An interlayer exciton

The carriers' planes are d = 5 apart, so v = 1/√(r² + 25). In excitonic units the relative motion in the continuum plane has H = −½∇² + V, with V = −v. Enclose E, the lowest level with angular momentum m = 1.

Bounds are rounded outwards (lower ones down, upper ones up), and coefficients so as to lower each tangent and raise the parabola. Gaps and percentages come from the printed numbers.

On radial functions, with measure r dr, H = −½(d²/dr² + (1/r)d/dr) + 0.5/r² + V. Near 0, v ≈ 0.2 − 0.004r², and far out v ≈ 1/r − 12.5/r³. Since V ≥ −1/r, the Coulomb level with no nodes, n = 3/2, gives E ≥ −1²/(2·1.5²) = −2/9. V is convex in 1/r, so it lies above its tangent at r = 5.5, −0.0609 − 0.4052/r. Hence E ≥ −0.0609 − 0.4052²/(2·1.5²) ≥ −0.0974. V is concave in r², so it lies below the parabola −0.1504 + 0.000702r² that touches at r = 7.4. Its frequency is ω = √0.001404, so E ≤ −0.1504 + 2ω ≤ −0.0754.

The positive function ψ = r (r + 3.9)^(1.638) exp(−0.42r) has
  Hψ/ψ = V − 0.0882 + 1.31796/(r + 3.9) − 0.522522/(r + 3.9)².
Interval arithmetic shows that this exceeds −0.0888 everywhere, so by Barta's theorem E does too.
Some values, each from the unrounded v:
r | r·v | V | tangent | parabola | Hψ/ψ
0.2 | 0.0400 | −0.200 | −2.09 | −0.150 | 0.00233
0.7 | 0.139 | −0.198 | −0.640 | −0.150 | −0.0244
2 | 0.371 | −0.186 | −0.264 | −0.148 | −0.0655
4 | 0.625 | −0.156 | −0.162 | −0.139 | −0.0859
5 | 0.707 | −0.141 | −0.142 | −0.133 | −0.0881
7 | 0.814 | −0.116 | −0.119 | −0.116 | −0.0879
10 | 0.894 | −0.0894 | −0.101 | −0.0802 | −0.0855
20 | 0.970 | −0.0485 | −0.0812 | 0.130 | −0.0825
40 | 0.992 | −0.0248 | −0.0710 | 0.973 | −0.0833

Temple's E ≥ ⟨H⟩ − variance/(ρ − ⟨H⟩) needs a floor ρ under all but one level of m = 1. The tangent at r = 9, with n = 5/2, gives −0.023 − 0.668²/(2·2.5²) ≥ −0.0587. That is used as ρ. The trial φ = r (1 + 0.35r)exp(−0.35r) has Hφ = r (0.245 − 0.0214375r)exp(−0.35r) + Vφ, so ⟨H⟩ ≈ 0.030625 − 0.115853 = −0.085228, the first term being kinetic, with variance 4.15e-5. Subtracting 4.15e-5/0.0265 gives E ≥ −0.0868.

Lehmann's and Ritz's bounds from r (1 + αr)exp(−αr), with a geometric sequence of α chosen afresh in each row. The moments (uncertified) are Ritz's, and the variance is that of the mixture with the highest Temple bound. Gaps are relative to the binding at the best upper bound.
functions | first α | ratio | ⟨r⟩ | ⟨v⟩ | variance | lower | upper | gap/binding | seconds, given the α
1 | 0.35 | – | 7.71 | 0.116 | 4.2e-5 | −0.0868 | −0.0852 | 0.019 | 0.01
2 | 0.39 | 1.5 | 7.33 | 0.119 | 2.3e-6 | −0.085670 | −0.085595 | 8.8e-4 | 0.01
3 | 0.39 | 1.2 | 7.21 | 0.120 | 4.6e-7 | −0.085643 | −0.085628 | 1.8e-4 | 0.01
5 | 0.3 | 1.3 | 7.20 | 0.120 | 3.1e-9 | −0.08562996 | −0.08562984 | 1.4e-6 | 0.02
8 | 0.3 | 1.2 | 7.20 | 0.120 | 6.8e-11 | −0.0856298789 | −0.0856298764 | 2.9e-8 | 0.03

So −0.0856298789 ≤ E ≤ −0.0856298764. Half of the variance comes from r < 4.5 with one function, and from r < 4.5 with 8. Relative to the binding energy, the earlier lower bounds fall short of the best upper one by 160% (Coulomb), 14% (tangent) and 3.7% (Barta).

Varying d:
d | tangent | parabola | lower | upper
1.75 | −0.1645 | −0.1088 | −0.144669 | −0.144668
3.5 | −0.12 | −0.0883 | −0.104855 | −0.104854
5 | −0.0974 | −0.0754 | −0.085630 | −0.085629
7 | −0.0782 | −0.0631 | −0.069318 | −0.069317
14 | −0.04707 | −0.0404 | −0.042545 | −0.042544